Exactly solvable pieces for the SU(3) Heisenberg model on a bond-depleted dice lattice, J = (1/2, 3/4, 1)

SU(3) spins, each with three colours, sit on an infinite dice lattice with 1/6 of its bonds removed. Its 2D cell has nine sites (A1, A2, B1 to B3, C, D1 to D3), and C(−1,1) is C shifted by (−1,1) cells. Each cell's 15 bonds form three symmetry classes:
class 1, J₁ = 1/2: B1–C(−1,1), B2–C, B3–C (making three-arm stars)
class 2, J₂ = 3/4: A1–B1, A1–B2, A1–B3(0,1), A2–B1, A2–B2(−1,0), A2–B3 (making a connected net)
class 3, J₃ = 1: A1–D1, A1–D2, A1–D3(0,1), A2–D1(−1,0), A2–D2, A2–D3 (making a connected net)
H = Σ J Pᵢⱼ counts each bond once, and Pᵢⱼ swaps two sites' colours. Bound the ground-state energy per site, e.

Decimal bounds are rounded outwards (lower ones down, upper ones up). Gaps and percentages come from the printed numbers.

Let pₖ be the mean of ⟨P⟩ over class k. The classes have 1/3, 2/3 and 2/3 bonds per site, so e = (1/6)p₁ + (1/2)p₂ + (2/3)p₃. An operator inequality on a small piece, averaged over its symmetry copies, constrains p₁, p₂ and p₃ in any state. Minimizing e under such constraints gives a lower bound. A piece's sites are numbered as listed. The sum C of all swaps within a set equals Σ (column − row) over the boxes of its Young diagram, which has at most three rows, and subsets' diagrams combine by the Littlewood–Richardson rule. Diagrams are given by row lengths, in the order of the C terms.

Single bonds allow −1 ≤ p₁, p₂, p₃ ≤ 1, so e ≥ −4/3, with the optimum p = (−1, −1, −1).

Stars.
(a) On the three-arm star {C, B2, B3, B1(1,−1)}, P₁₂+P₁₃+P₁₄ = C(1…4) − C(2…4) has minimum −2, at [2,1,1] [2,1] (C = −2, 0), and next −1, at [3,1] [3] (C = 2, 3). Its three bonds of class 1 give 3p₁ ≥ −2, which the last optimum's −3 violates.
(b) On the four-arm star {A1, B1, D1, D2, D3(0,1)}, P₁₂+P₁₃+P₁₄+P₁₅ = C(1…5) − C(2…5) has minimum −2, at [2,2,1] [2,2] (C = −2, 0) and [3,1,1] [3,1] (C = 0, 2), and next −1, at [4,1] [4] (C = 5, 6). Its bonds 1–2 (class 2) and 1–3, 1–4, 1–5 (class 3) give p₂ + 3p₃ ≥ −2, which the last optimum's −4 violates.
(c) On the six-arm star {A1, B1, B2, D1, D2, B3(0,1), D3(0,1)}, P₁₂+P₁₃+P₁₄+P₁₅+P₁₆+P₁₇ = C(1…7) − C(2…7) has minimum −2, at [3,3,1] [3,3] (C = 1, 3), [4,2,1] [4,2] (C = 3, 5) and [5,1,1] [5,1] (C = 7, 9), and next −1. Its bonds 1–2, 1–3, 1–6 (class 2) and 1–4, 1–5, 1–7 (class 3) give 3p₂ + 3p₃ ≥ −2, which the last optimum's −6 violates.
By (a), (b) and (c), e = (1/18)(3p₁) + (1/12)(p₂ + 3p₃) + (5/36)(3p₂ + 3p₃) ≥ −1/9 − 1/6 − 5/18 = −5/9, now at p = (−2/3, 0, −2/3).

Complete multipartite pieces.
(d) On the square {A1, A2, B1, D2} (opposite corners first), P₁₃+P₁₄+P₂₃+P₂₄ = C(1…4) − C(3,4) − C(1,2) has minimum −2, at [2,1,1] [2] [1,1] (C = −2, 1, −1) and [2,2] [2] [2] (C = 0, 1, 1), up to swapping like groups of sites, and next 0, for example at [2,1,1] [1,1] [1,1] (C = −2, −1, −1). Its bonds 1–3, 2–3 (class 2) and 1–4, 2–4 (class 3) give 2p₂ + 2p₃ ≥ −2, which the last optimum's −4/3 satisfies.
They gain nothing, as p = (−2/3, 0, −2/3) still satisfies the one inequality kept for these pieces.

Trial states give upper bounds.
A group of n sites, antisymmetrized in n colours, has P = −1 inside. Between groups of n and m sites with s colours in common, ⟨P⟩ = s/(nm).
Colour {A1, B1, D3(0,1)} with 1,2,3, {A2, D2, D1(−1,0)} with 1,2,3 and {B2, B3, C} with 1,2,3, and repeat in every cell. Then p₁ = (2 × (−1) + 1/3)/3 = −5/9, p₂ = (−1 + 5 × 1/3)/6 = 1/9 and p₃ = (3 × (−1) + 3 × 1/3)/6 = −1/3, so e ≤ −7/27 < −0.2592.
Random colours have e = 4/9, and the trial state gains 19/27 on that.

Each row keeps the pieces above it, except in the last column. Gaps run from the exact fractions above to the −7/27 of the trial state, relative to that gain.
pieces added | inequalities kept for these pieces (the strongest for each left side) | e ≥ | gap | e ≥ from these and single bonds
single bonds | 6 | −1.3334 | 153% | −1.3334
stars | 10 | −0.5556 | 42% | −0.5556
complete multipartite pieces | 1 | −0.5556 | 42% | −0.8334
The last column also rests on:
  for complete multipartite pieces, e = (1/6)p₁ + (1/6)p₃ + (1/4)(2p₂ + 2p₃) ≥ −1/6 − 1/6 − 1/2 = −5/6
Of the inequalities kept in all rows together, seven aren't printed above, as no bound in the table needs them.

So −0.5556 ≤ e ≤ −0.2592. The trial state leaves slack 1/3 in (a), 10/9 in (b) and 4/3 in (c). Multiplied by 1/18, 1/12 and 5/36, that is 6%, 31% and 63% of the gap of 8/27. With e ≤ −7/27, the inequalities above force p₁ ≥ −0.667; p₃ ≤ 0.528.

With unweighted pieces alone, the bound depends on the number of colours as follows:
colours | inequalities that decide | e ≥
2 | 3p₁ ≥ −1 (three-arm star); p₂ + 3p₃ ≥ −1 (four-arm star); 3p₂ + 3p₃ ≥ −1 (six-arm star) | −5/18
3 | 3p₁ ≥ −2 (three-arm star); p₂ + 3p₃ ≥ −2 (four-arm star); 3p₂ + 3p₃ ≥ −2 (six-arm star) | −5/9
4 | p₁ ≥ −1 (bond); p₂ + 3p₃ ≥ −3 (four-arm star); 3p₂ + 3p₃ ≥ −3 (six-arm star) | −5/6
5 | p₁ ≥ −1 (bond); p₃ ≥ −1 (bond); 3p₂ + 3p₃ ≥ −4 (six-arm star) | −1
6 | p₁ ≥ −1 (bond); p₃ ≥ −1 (bond); 3p₂ + 3p₃ ≥ −5 (six-arm star) | −7/6
8 | p₁ ≥ −1 (bond); p₂ ≥ −1 (bond); p₃ ≥ −1 (bond) | −4/3